Pairing of 15 active electrons in levels of a periodic 4×6 tight-binding lattice: quasi-spin bounds

Above one frozen level, the model keeps three levels at ε = 0, 1, 2 (in model units), with room for 2, 2, 6 time-reversed pairs. Of the 15 electrons, one in level 3 stays unpaired (seniority 1), and its fixed energy 2 is left out. With p_j pairs in level j, and S₊ = Σ S_j₊ creating a pair in any state,
H = 2 p₂ + 4 p₃ − G S₊S₋, G = 0.6.
Bound the lowest energy E in this sector.

Bounds are rounded outwards (lower ones down, upper ones up), and the terms that go into them to the safe side. Gaps come from the printed numbers, unless stated otherwise.

Blocking leaves Ω = 2, 2, 5 places for 7 pairs. The levels are quasi-spins 1, 1, 5/2, with S_j₊S_j₋ = p_j(Ω_j − p_j + 1). The Fermi sea p = (2, 2, 3) gives E ≤ 16 − 0.6·(2·1 + 2·1 + 3·3) = 8.2. The total quasi-spin is ≤ 9/2, so its Casimir gives S₊S₋ ≤ 7·3 = 21 and E ≥ 16 − 0.6·21 = 3.4. The state φ that attains 21 fills each level to 7/9, and has energy (7/9)·24 − 12.6 ≤ 6.067.

Hole pairs as bosons. The full levels have Σ 2ε_jΩ_j = 24, and S₊S₋ = S₋S₊ + 5. Since Ω_j − p_j ≥ S_j₋S_j₊/Ω_j, Cauchy–Schwarz shows that each of the 2 missing pairs takes away at most z, for any z > 4 with G Σ Ω_j/(z − 2ε_j) ≤ 1. At z = 8.4613 that sum is 0.6·(2/8.4613 + 2/6.4613 + 5/4.4613) < 1, so E ≥ 24 − 3 − 2·8.4613 ≥ 4.077.

Schur complement. The state φ draws 7 of 9 places without replacement, so its energy variance is (7·2/8)·[88/9 − (24/9)²] ≤ 4.6667. Orthogonal to φ the quasi-spin is ≤ 7/2, so S₊S₋ ≤ 6·2 and H ≥ 16 − 0.6·12 = 8.8. With φ's energy rounded down, the lower root of (6.0666 − E)(8.8 − E) = 4.6667 gives E ≥ 4.877.

Two-level pieces. Write H as a sum of two pieces, each with one step of the spectrum and a share of G, so that E is at least the sum of their minima. With q pairs above level k, a piece is tridiagonal in q, for two quasi-spins that Perron–Frobenius makes maximal.
k | piece | quasi-spins | q | lowest ≥
1 | 2 q − 0.222 S₊S₋ | 1, 7/2 | 5 to 7 | 5.8265
2 | 2 q − 0.378 S₊S₋ | 2, 5/2 | 3 to 5 | −0.6258
Piece 1 has diagonal (6.226, 8.892, 12.446) and off-diagonal −0.222·(√24, √14). Shifted by −5.8265, its pivots are 0.400, 0.105, 0.033 > 0.
Piece 2 has diagonal (1.086, 2.708, 5.842) and off-diagonal −0.378·(√32, √30). Shifted by 0.6258, its pivots are 1.71, 0.663, 0.00011 > 0.
Summing both, E ≥ 5.200.

Barta. No off-diagonal element of H is positive, so E is at least the least local energy Hψ/ψ of any ψ > 0. With the amplitude Π x_j^p_j on each placement of the 7 pairs, Hψ/ψ = Σ 2ε_j p_j − G[7 + (Σ p_j/x_j)(Σ (Ω_j − p_j) x_j)]. For x = 1, 0.7636, 0.5273, the five lowest of the 6 fillings p and the highest are
(2, 2, 3): 16 − 0.6·(7 + 10.3086·1.0546) ≥ 5.277
(0, 2, 5): 24 − 0.6·(7 + 12.1015·2) ≥ 5.278
(2, 0, 5): 20 − 0.6·(7 + 11.4823·1.5272) ≥ 5.278
(1, 1, 5): 22 − 0.6·(7 + 11.7919·1.7636) ≥ 5.322
(2, 1, 4): 18 − 0.6·(7 + 10.89541·1.2909) ≥ 5.361
(1, 2, 4): 20 − 0.6·(7 + 11.205·1.5273) ≥ 5.531
So E ≥ 5.277.

The projected BCS state (S₁₊ + 0.75 S₂₊ + 0.51 S₃₊)⁷|blocked⟩/7! has a squared norm of about 0.100, the t⁷ coefficient of (1 + t)² (1 + 0.5625 t)² (1 + 0.2601 t)⁵. It has ⟨p⟩ ≈ 1.82, 1.69, 3.49 and, from unrounded values, Σ 2ε_j⟨p_j⟩ ≤ 17.330641 and ⟨S₊S₋⟩ ≥ 19.987485, so E ≤ 17.330641 − 0.6·19.987485 ≤ 5.33815. Barta's least and greatest local energies Hψ/ψ for a converged ψ > 0 (6 components, 10 ms) give 5.33781 ≤ E ≤ 5.33782, with ⟨p⟩ ≈ 1.82, 1.69, 3.49. That upper bound is a gain of 2.86218 on the sea, of which this projected state misses 0.012%.

The column G = 0.6 gives the gap from each lower bound above to 5.33782, as a share of that gain. The other two use their own gains, and retuned, unrounded bounds.
method | G = 0.15 | G = 0.6 | G = 2.4 | time
Casimir | 355% | 68% | 15% | <1 ms
bosons | 126% | 44% | 15% | 40 ms
Schur | 450% | 16% | 0.21% | <1 ms
two-level pieces | 32% | 4.8% | 0.30% | 9 ms
Barta | 12% | 2.1% | 0.16% | 10 ms